Building a superpotential for a three-quarter-power potential for charmonium, one function at a time

In the continuum in three dimensions, H = −0.625∇² + V(r), in GeV and GeV⁻¹, for two quarks of mass 1.6, with V(r) = −0.6/r^(3/4) + 0.3r^(3/4). Bound the lowest level E with ℓ = 0 and with ℓ = 1 by factorizing H. Errors are relative to the kinetic energy.

Bounds are rounded outwards (lower ones down, upper ones up). Errors come from the printed numbers, unless stated otherwise.

For ℓ = 0 and any φ(r), let A = d/dr − 1/r + φ. On reduced radial functions H = 0.625A†A + L, where L = V + 0.625(φ′ + 2φ/r − φ²), so E ≥ inf L (Barta), as A†A ≥ 0. If the solution of Au = 0 has a finite norm and energy, it gives the upper bound ⟨L⟩. Maximizing inf L is a convex problem. Of 30 candidate terms, each step adds the one that does best and can be rounded and proved in interval arithmetic, with near ties going to the shorter formula. A few of the others, picked by rank, are compared with it, using unrounded and uncertified optima. The tables give each step's bounds, L at a few radii, and the time to round and prove the lower bound. Errors are measured from the middle of the node count's interval.

1. Alone, r^(1/4) leaves an error of 13%. Using a constant instead would make it 2.6 times as large, and using 1/(5 + r) instead would make it 4.2 times as large. With φ = 0.64r^(1/4), L = 0.3/r^(3/4) − 0.256√r + 0.3r^(3/4) ≥ 0.313, tightest at r ≈ 1.6. Here u = r exp(−0.512r^(5/4)).
2. Adding r/√(25 + r²) removes 94% of the error. That gain would be 92% as large with r/(25 + r²), 3.1% with 1/(2 + r) and under 1% with 1/r. With φ = 0.47r^(1/4) + 0.5735r/√(25 + r²), L = 0.0609375/r^(3/4) − 0.1380625√r + 0.3r^(3/4) + 1.0753125/√(25 + r²) − 0.33693125r^(5/4)/√(25 + r²) − 0.20556390625r²/(25 + r²) − 0.3584375r²/(25 + r²)^(3/2) ≥ 0.357, tightest at r ≈ 0.94 and 3.0. Here u = r exp(−0.376r^(5/4) − 0.5735√(25 + r²)).
3. Adding r e^(−r) removes 71% of the error. That gain would be 77% as large with r/√(1 + r²), 4.1% with 1/(1 + r) and under 1% with 1/r. With φ = 0.427r^(1/4) + 0.661r/√(25 + r²) + 0.0608r e^(−r), φ′ = 0.10675/r^(3/4) + 16.525/(25 + r²)^(3/2) + 0.0608(1 − r)e^(−r) and L ≥ 0.35883, tightest at r ≈ 1.0 and 2.7.

A validated node count gives 0.3595905 < E < 0.3595906, with a kinetic energy near 0.347.
step | lower | error | upper | error | L(0.3) | L(0.94) | L(1.7) | L(2.8) | L(5) | time
1 | 0.313 | 13% | 0.3622 | 0.75% | 0.721 | 0.352 | 0.314 | 0.360 | 0.520 | 8 ms
2 | 0.357 | 0.75% | 0.359608 | 0.0050% | 0.3951 | 0.3570 | 0.3590 | 0.3572 | 0.3803 | 40 ms
3 | 0.35883 | 0.22% | 0.359605 | 0.0042% | 0.36075 | 0.35886 | 0.35924 | 0.35885 | 0.3816 | 70 ms

Refitting without one term multiplies the final unrounded error by ∞ (r^(1/4)), 18 (r/√(25 + r²)) and 3.4 (r e^(−r)). At step 2 the dual optimum (uncertified), the lowest-energy distribution that these terms can't rule out, puts probabilities 0.546 and 0.454 at r ≈ 0.988 and 2.90. Its ⟨r⟩ ≈ 1.86 and ⟨V⟩ ≈ 0.0118 compare with the true 1.87 and 0.0129.

For ℓ = 1, L = V + 0.625(φ′ + 4φ/r − φ²).

1. Alone, r^(1/4) leaves an error of 13%. Using a constant instead would make it 1.9 times as large, and using 1/(10 + r) instead would make it 2.8 times as large. With φ = 0.6r^(1/4), L = 0.99375/r^(3/4) − 0.225√r + 0.3r^(3/4) ≥ 0.73, tightest at r ≈ 3.1. Here u = r² exp(−0.48r^(5/4)).
2. Adding r/(100 + r²) removes 95% of the error. That gain would be 98% as large with r e^(−0.01r²). With φ = 0.31r^(1/4) + 12.42r/(100 + r²), L = 0.2234375/r^(3/4) − 0.0600625√r + 0.3r^(3/4) + 38.8125/(100 + r²) − 4.81275r^(5/4)/(100 + r²) − 111.93525r²/(100 + r²)² ≥ 0.7741, tightest at r ≈ 1.9 and 3.8. Here u = r² (100 + r²)^(−6.21) exp(−0.248r^(5/4)).
3. Adding r e^(−0.25r²) removes 39% of the error. That gain would be 40% as large with r/√(100 + r²). With φ = 0.26r^(1/4) + 14.54r/(100 + r²) + 0.023r e^(−0.25r²), φ′ = 0.065/r^(3/4) − 14.54(10 + r)(r − 10)/(100 + r²)² + 0.0115(2 − r²)e^(−0.25r²) and L ≥ 0.775, tightest at r ≈ 2.2 and 4.6.

A validated node count gives 0.7763981 < E < 0.7763982, with a kinetic energy near 0.366.
step | lower | error | upper | error | L(0.8) | L(1.9) | L(3) | L(4.3) | L(7) | time
1 | 0.73 | 13% | 0.7812 | 1.3% | 1.227 | 0.789 | 0.730 | 0.762 | 0.927 | 9 ms
2 | 0.7741 | 0.63% | 0.776482 | 0.023% | 0.8066 | 0.7741 | 0.7748 | 0.7747 | 0.8297 | 30 ms
3 | 0.775 | 0.38% | 0.776429 | 0.0084% | 0.7797 | 0.7753 | 0.7762 | 0.7754 | 0.8124 | 60 ms

At step 3 the dual optimum (uncertified), the lowest-energy distribution that these terms can't rule out, puts probabilities 0.603 and 0.397 at r ≈ 2.11 and 4.63. Its ⟨r⟩ ≈ 3.11 and ⟨V⟩ ≈ 0.410 compare with the true 3.11 and 0.410.

These factorizations alone put the excitation energy between 0.4153 and 0.4176.